Quantum Max Cut on a 3-regular graph with 12 vertices and 18 edges

On 12 qubits, hᵢⱼ = (1 − SWAPᵢⱼ)/2 projects on a singlet. Bound the top eigenvalue λ of Σ hᵢⱼ over the 18 edges 1–2, 1–4, 1–6, 2–3, 2–8, 3–4, 3–12, 4–5, 5–6, 5–11, 6–7, 7–8, 7–9, 8–9, 9–10, 10–11, 10–12, 11–12.

Bounds are rounded outwards (lower ones down, upper ones up). Percentages come from the printed bounds, and the share of λ that the matching achieves is rounded down.

Any state's score bounds λ from below. A maximum cut, {1,3,5,7,8,10} | {2,4,6,9,11,12}, misses 7–8, 11–12, and scores 16/2 as a product state. Singlets on the matching 1–4, 2–8, 3–12, 5–11, 6–7, 9–10 leave 1/4 on the other edges, and score 6 + 12/4 = 9.

From above, a star of d edges has Σh ≤ (d+1)/2, so the positive parts of 2⟨h⟩ − 1 form a fractional matching. Its dual, yᵢ + yⱼ ≥ 1 with y = 1/2 on every vertex, gives λ ≤ (18 + 6)/2 = 12.

Squares of Hermitian operators are nonnegative, and expand by h² = h and {hᵢⱼ, hᵢₖ} = (hᵢⱼ + hᵢₖ − hⱼₖ)/2. Images are under the 4 symmetries generated by (2 6)(3 5)(7 8)(11 12) and (1 4)(2 3)(5 6)(7 11)(8 12)(9 10).
  (5 − 2(h₁,₂ + h₁,₆) − 3h₁,₄)² = 25 − 11(h₁,₂ + h₁,₆) − 15h₁,₄ − 3(h₂,₄ + h₄,₆) − 2h₂,₆, weight 10, 2 images
  (8 − 4h₁,₂ − 3h₂,₃ − 5h₂,₈)² = 64 − 32h₁,₂ − 25.5h₂,₃ − 37.5h₂,₈ − 6h₁,₃ − 10h₁,₈ − 7.5h₃,₈, weight 6, 4 images
  (5 − 3(h₂,₈ + h₇,₈) − 2h₈,₉)² = 25 − 13.5(h₂,₈ + h₇,₈) − 10h₈,₉ − 4.5h₂,₇ − 3(h₂,₉ + h₇,₉), weight 6, 4 images
  (7 − 3(h₇,₉ + h₈,₉) − 5h₉,₁₀)² = 49 − 21(h₇,₉ + h₈,₉) − 30h₉,₁₀ − 4.5h₇,₈ − 7.5(h₇,₁₀ + h₈,₁₀), weight 5, 2 images
  (3 − 2(h₇,₈ + h₇,₉ + h₈,₉))² = 9 − 6(h₇,₈ + h₇,₉ + h₈,₉), weight 20, 2 images
The weighted sum is ≥ 0, with constant 2×10×25 + 4×6×64 + 4×6×25 + 2×5×49 + 2×20×9 = 3486. Dropping non-edges, each coefficient of −h should reach 305:
  1–2, 1–6, 3–4, 4–5: 10×11 + 6×32 = 302, short by 3 each
  1–4: 2×10×15 = 300, short by 5
  2–3, 5–6: 2×6×25.5 = 306
  2–8, 3–12, 5–11, 6–7: 6×37.5 + 6×13.5 = 306
  7–8, 11–12: 2×6×13.5 + 5×4.5 + 20×6 = 304.5, short by 0.5 each
  7–9, 8–9, 10–11, 10–12: 6×3 + 6×10 + 5×21 + 20×6 = 303, short by 2 each
  9–10: 2×5×30 = 300, short by 5
Since h ≤ 1, λ ≤ (3486 + 31)/305 < 11.5312.

Diagonalization certifies 10.51474 ≤ λ ≤ 10.51475. Measured from the lower end, the stars are 14% off and these squares 9.7%. At level k of a hierarchy, a semidefinite program finds the best sum of squares of degree-k polynomials in Paulis or swaps:
  Pauli level 1 (22 moments): λ ≤ 15.1759, 44% off
  swap level 1 (427 moments, 0.1 s): λ ≤ 10.8423, 3.1% off
  Pauli level 2 (427 moments, 0.4 s): λ ≤ 10.6045, 0.85% off
  swap level 1 plus products of two edges (1700 moments, 4 s): λ ≤ 10.51517, 0.0041% off

Uncertified ⟨h⟩ at swap level 1 (in brackets, the top eigenstate), for one edge of each symmetry class: 0.57 (0.56) on 1–2, 0.74 (0.73) on 1–4, 0.58 (0.58) on 2–3, 0.75 (0.75) on 2–8, 0.41 (0.20) on 7–8, 0.52 (0.58) on 7–9, 0.75 (0.66) on 9–10.

Total spin 6 scores 0. For each lower total spin S, the top eigenvalue, and its bound from swap level 1 with ⟨hS²⟩ = S(S+1)⟨h⟩ imposed:
  S = 5, irrep [11,1], dimension 12 − 1 = 11: x/2 ≈ 2.818, where x⁴ − 14x³ + 67x² − 124x + 68 = 0; bound 2.910
  S = 4, irrep [10,2], dimension 66 − 12 = 54: 5.301; bound 5.655
  S = 3, irrep [9,3], dimension 220 − 66 = 154: 7.420; bound 7.865
  S = 2, irrep [8,4], dimension 495 − 220 = 275: 9.025; bound 9.429
  S = 1, irrep [7,5], dimension 792 − 495 = 297: 10.012; bound 10.456
  S = 0, irrep [6,6], dimension 924 − 792 = 132: 10.515; bound 10.833
Only S = 0 has a bound reaching λ.

By the printed squares alone, the matching achieves 9/11.5312 ≥ 78.0% of λ.